Error bounds on the occupation of π₇ in thymine

Thymine, C₅H₆N₂O₂, has the SMILES Cc1c[nH]c(=O)[nH]c1=O, whose order numbers its heavy atoms. Its heavy atoms are held planar, with these (x, y, z) in Å and their images under x → −x: C1 (0, 0.24, −2.24), C2 (0, 0.12, −0.74), C3 (0, 1.18, 0.10), N4 (0, 1.04, 1.47), C5 (0, −0.18, 2.13), O6 (0, −0.29, 3.35), N7 (0, −1.25, 1.25), C8 (0, −1.23, −0.16), O9 (0, −2.27, −0.79), H on C1 (0.88, −0.26, −2.67), H on C1 (0, 1.28, −2.55). The other hydrogens lie on the outer bisectors, with C–H = 1.09 Å and N–H = 1.01 Å. π means odd in x. Ĥ is the Coulomb Hamiltonian of 8 of its 12 valence π electrons (58 electrons in all are frozen) in 8 orbitals: π₃² π₄² π₅² π₆² of Hartree–Fock (RHF) in 6-31G, and the 4 virtual π combinations closest to the STO-3G space. Its rounded integrals define a finite-basis problem, not the continuum one. Energies are in mEh, with totals counted from E(RHF) = −451.301 Eh. The Fock levels are π₃ −564 (22% on O9), π₄ −512 (25% on N4), π₅ −429 (46% on N7), π₆ −351 (37% on C2), π₇ 164 (37% on C3), π₈ 218 (47% on C5), π₉ 359 (25% on C8) and π₁₀ 662 (49% on H). Percentages are uncertified weights of orbitals on atoms (all H together) and, below, of vectors in excitations i → a of the RHF determinant (only the largest are listed).

ψ is the lowest of 1764 ¹A′ states (in Cs), and A is the occupation of π₇, the number of electrons in that orbital. Operators are projected on these states. Enclose ⟨A⟩ in ψ from the means E, a and standard deviations σ, Δ of Ĥ, A in trial states φ: configuration interaction with at most a given number of unpaired electrons, the seniority. A sharp floor under the second level may be used. Bounds are rounded outwards. Widths are taken from the printed bounds; other table entries, intermediate steps and diagnostics use unrounded values.

As an exception, ratios quoted in the text come from the printed numbers. Bounds on sin θ are rounded up, and the worst-case cos θ down.

The one-electron matrix of A has the rounded eigenvalues 0 (×7), 1. Filling the unrounded ones from either end with 4 pairs gives A₋ = 0 ≤ A ≤ A₊ = 2. The determinant is an eigenstate of A, with Δ = 0, and its σ² = 214² is 8.3% π₆² → π₇², 4.8% π₅² → π₈² and 4.7% π₄² → π₈². The second ¹A′ level (74% π₆ → π₇), rounded down, is β = 255. A verified Cholesky factorization of Ĥ − β plus a rank-one term proves that only ψ lies below it (this step needs the whole matrix, and is not timed below).

Write ψ = φ cos θ + χ sin θ, with χ ⊥ φ. Any admixture of levels above β adds to the spread of φ's energy, so (Temple, Eckart) tan θ ≤ σ/(β − E), which for seniority 0 is 184.1/(255 + 16.1): at worst, sin θ = 0.5618 and cos θ = 0.8272. If B ⪰ 0 has mean b in φ, Cauchy–Schwarz gives ⟨B⟩ ≥ ⟨ψ|B|φ⟩²/b ≥ (b cos θ − Δ sin θ)²/b for a positive bracket (Weinhold). Here a = 0.018 and Δ = 0.1875. For B = A the bracket is 0.018×0.8272 − 0.1875×0.5618 = −0.090, which adds nothing to A₋. For B = 2 − A the bracket is 1.982×0.8272 − 0.1875×0.5618 = 1.534, so ⟨A⟩ ≤ 2 − 1.534²/1.982 ≈ 0.82.

The same steps for each trial state, with the milliseconds taken to find it, give:
φ | dimension | ms | E | σ | a | Δ | sin θ ≤ | lower | upper
RHF | 1 | <0.1 | 0.0 | 214 | 0.000 | 0 | 0.643 | A₋ | 0.83
seniority 0 | 70 | 0.5 | −16.1 | 184 | 0.018 | 0.187 | 0.562 | A₋ | 0.82
seniority 2 | 630 | 25 | −34.9 | 125 | 0.043 | 0.273 | 0.396 | A₋ | 0.55
seniority 4 | 1470 | 530 | −49.7 | 18.3 | 0.056 | 0.298 | 0.0601 | 0.025 | 0.099
seniority 6 | 1750 | 750 | −49.9 | 1.20 | 0.0569 | 0.300 | 0.00393 | 0.0545 | 0.0593

The width at seniority 6 is 8.4% of 0.0569, the distance from RHF's 0 to the uncertified true 0.0569.

Diagonalization (uncertified) gives E₀ = −49.90 and ⟨A⟩ = 0.05687, and locates the slack. For some of the trial states, the table compares the bound on sin θ that an exact E₀ would allow with the true value, and then shows what the error χ is made of and how much it changes ⟨A⟩:
φ | E − E₀ | Eckart's √((E − E₀)/(β − E₀)) | true sin θ | χ | cosine of χ and (A − a)φ | linear term, sin 2θ ⟨χ, Aφ⟩ | ⟨A⟩ − a
seniority 0 | 34 | 0.34 | 0.20 | 93% doubles | 0.097 | 0.0070 | 0.039
seniority 2 | 15 | 0.23 | 0.13 | 93% doubles | 0.051 | 0.0035 | 0.014
seniority 4 | 0.19 | 0.026 | 0.011 | 71% triples | 0.077 | 0.00051 | 0.00065
seniority 6 | 0.00062 | 0.0015 | 0.00053 | 99% quadruples | 0.0024 | 7.7×10⁻⁷ | 1.0×10⁻⁶

At seniority 2, the bound on sin θ is 3.0 times the truth: it allows for an error only 305 above E₀, while the root-mean-square excitation is 993.

With seniority 6's sin θ ≤ 0.00393, other observables are bounded too:
observable | range | RHF | a | Δ | lower | upper
dipole moment μ_z, Σqz over all charges q, about the centre of nuclear charge (in D) | [−43, 64] | −1.81 | −1.97 | 6.64 | −2.02 | −1.91
kinetic energy, ½Σp² over the 8 active electrons (in Eh) | [11.82, 21] | 12.973 | 13.022 | 1.03 | 13.013 | 13.030